Sturmian bounds for HeH₄⁵⁺ as a piece of the body-centred cubic lattice

Nuclei 1–5, of charges 1, 1, 2, 1, 1, are fixed at (0,0,0), (1,1,1), (2,2,0), (2,2,2) and (3,3,3), in units of 1.2/√3. An electron in ℝ³, at distances r₁, …, r₅ from them, has H = −½Δ − 1/r₁ − 1/r₂ − 2/r₃ − 1/r₄ − 1/r₅ in atomic units. We enclose its ground energy E.

Bounds are rounded outwards (lower ones down, upper ones up), and the ratios Mv/v up for E's lower bound and down for its upper one. Gaps and percentages of −E come from the printed bounds.

The point group is Cs, and no two sites are equivalent. The table gives the distances Rᵢⱼ, the potential of the other charges Zⱼ, and ⟨H⟩ (rounded up) in each nucleus's own 1s orbital. Distances, overlaps and matrices are shown rounded, but used unrounded.
site | to 1 | to 2 | to 3 | to 4 | to 5 | Σ Zⱼ/Rᵢⱼ | 1s energy
1 | 0 | 1.2 | 1.96 | 2.4 | 3.6 | 2.55 | −2.80
2 | 1.2 | 0 | 1.2 | 1.2 | 2.4 | 3.75 | −3.57
3 | 1.96 | 1.2 | 0 | 1.39 | 2.30 | 2.50 | −4.46
4 | 2.4 | 1.2 | 1.39 | 0 | 1.2 | 3.53 | −3.46
5 | 3.6 | 2.4 | 2.30 | 1.2 | 0 | 2.40 | −2.69
Site 3 gives E ≤ −4.46, and merging all 6 units of charge gives E ≥ −18.

In the inner product of −½Δ + k²/2, k/rᵢ = Σₙ Pᵢₙ/n, where Pᵢₙ projects on the n² Sturmians of shell n about site i (hydrogen orbitals, all with exponent k). So H ≥ −k²/2 exactly when K = Σ ZᵢPᵢₙ/n is at most k (Birman–Schwinger). Past shell N, replacing 1/n by 1/(N+1) raises K and gives a lower bound on E, while replacing it by 0 gives an upper bound. As Σₙ Pᵢₙ = 1, either leaves a finite matrix.

For N = 1, K ≤ 3 + ½Σ ZᵢPᵢ₁, and that sum's nonzero eigenvalues are those of Mᵢⱼ = S(Rᵢⱼ)Zⱼ, with the overlap S(R) = (1+kR)e^(−kR). For a positive v, the top one lies between the least and greatest (Mv)ᵢ/vᵢ (Collatz–Wielandt). At k = 4.1, S(1.2) = 0.043, S(1.39) = 0.023, S(1.96) = 0.0029, S(2.30) = 0.00084, S(2.4) = 0.00058 and the rest are under 0.0005. Here are M and a v:
M | 1 | 2 | 3 | 4 | 5 | v | Mv/v
1 | 1 | 0.043 | 0.006 | 0.001 | <0.001 | 1 | 1.050
2 | 0.043 | 1 | 0.086 | 0.043 | 0.001 | 1 | 1.174
3 | 0.003 | 0.043 | 2 | 0.023 | 0.001 | 1 | 2.070
4 | 0.001 | 0.043 | 0.046 | 1 | 0.043 | 1 | 1.133
5 | <0.001 | 0.001 | 0.002 | 0.043 | 1 | 1 | 1.046
So K ≤ 3 + 2.070/2 ≤ 4.1, and E ≥ −8.405.
For the upper bound, K ≥ Σ ZᵢPᵢ₁. At k = 2.2, S(1.2) = 0.260, S(1.39) = 0.192, S(1.96) = 0.071, S(2.30) = 0.039, S(2.4) = 0.032 and S(3.6) = 0.0032. Here are M and a v:
M | 1 | 2 | 3 | 4 | 5 | v | Mv/v
1 | 1 | 0.260 | 0.143 | 0.032 | 0.003 | 1 | 2.876
2 | 0.260 | 1 | 0.520 | 0.260 | 0.032 | 3 | 2.569
3 | 0.071 | 0.260 | 2 | 0.192 | 0.039 | 7 | 2.209
4 | 0.032 | 0.260 | 0.384 | 1 | 0.260 | 3 | 2.253
5 | 0.003 | 0.032 | 0.077 | 0.260 | 1 | 1 | 2.418
So K reaches 2.209 ≥ 2.2, and E ≤ −2.42.

More shells, with k tuned, give these bounds in interval arithmetic. Only functions invariant under Cs are needed, as the ground state is positive.
N | functions | tail 6/(N+1) | lower | upper | gap/(−E) | time
1 | 5 | 3 | −8.02 | −2.50 | 118% | 60 ms
2 | 20 | 2 | −5.73 | −3.40 | 50% | 40 ms
3 | 50 | 3/2 | −5.05 | −4.05 | 21% | 60 ms
4 | 100 | 6/5 | −4.85 | −4.39 | 9.8% | 70 ms
6 | 280 | 6/7 | −4.75 | −4.62 | 2.8% | 0.2 s
8 | 600 | 2/3 | −4.718 | −4.662 | 1.2% | 0.6 s
12 | 1820 | 6/13 | −4.704 | −4.684 | 0.43% | 6.5 s
From N = 8 to 12 the gap falls like N^−2.5. The upper bound passes site 3's −4.46 by N = 6. An uncertified Ritz calculation in 260 Gaussians gives −4.696.

A cut only misprices the weight beyond it. Here, uncertified, are the N = 12 trial state's weights ⟨Pᵢₙ⟩ in percent, the Gaussians' ⟨1/rᵢ⟩ = −∂E/∂Zᵢ, and the same derivative of the N = 2 lower bound.
site | n=1 | 2 | 3 | 4 | 5 | 6 | n>6 | ⟨1/rᵢ⟩ | at N=2
1 | 1.3 | 7.7 | 23.7 | 32.4 | 17.9 | 5.4 | 11.6 | 0.568 | 1.05
2 | 20.1 | 35.9 | 28.1 | 6.9 | 3.2 | 1.6 | 4.2 | 1.07 | 1.21
3 | 67.8 | 22.9 | 7.5 | 1.1 | 0.3 | 0.1 | 0.3 | 1.77 | 3.04
4 | 11.8 | 28.1 | 34.5 | 14.1 | 3.6 | 2.3 | 5.6 | 0.901 | 1.12
5 | 0.5 | 3.3 | 13.4 | 27.2 | 26.7 | 11.7 | 17.2 | 0.477 | 1.04
So ⟨−½Δ⟩ ≈ −4.696 + 0.568 + 1.07 + 2×1.77 + 0.901 + 0.477 ≈ 1.9. Cutting only some sites from 8 shells to 2 drops the lower bound from −4.718 to −5.007 for {5} (6.2% of −E), −4.940 for {1} (4.7%), −4.814 for {4} (2.0%), −4.785 for {2} (1.4%) and −4.730 for {3} (0.26%).

Changing the charge of {4}, at N = 8:
charge | E
0.25 | [−4.094, −4.035]
0.5 | [−4.294, −4.234]
0.75 | [−4.501, −4.442]
1 | [−4.718, −4.662]
1.25 | [−4.952, −4.897]
1.5 | [−5.209, −5.157]
E is concave in it, with slope −⟨1/r₄⟩. So the chords from 1 to 0.25 and 1.5 prove 0.75 ≤ ⟨1/r₄⟩ ≤ 1.10.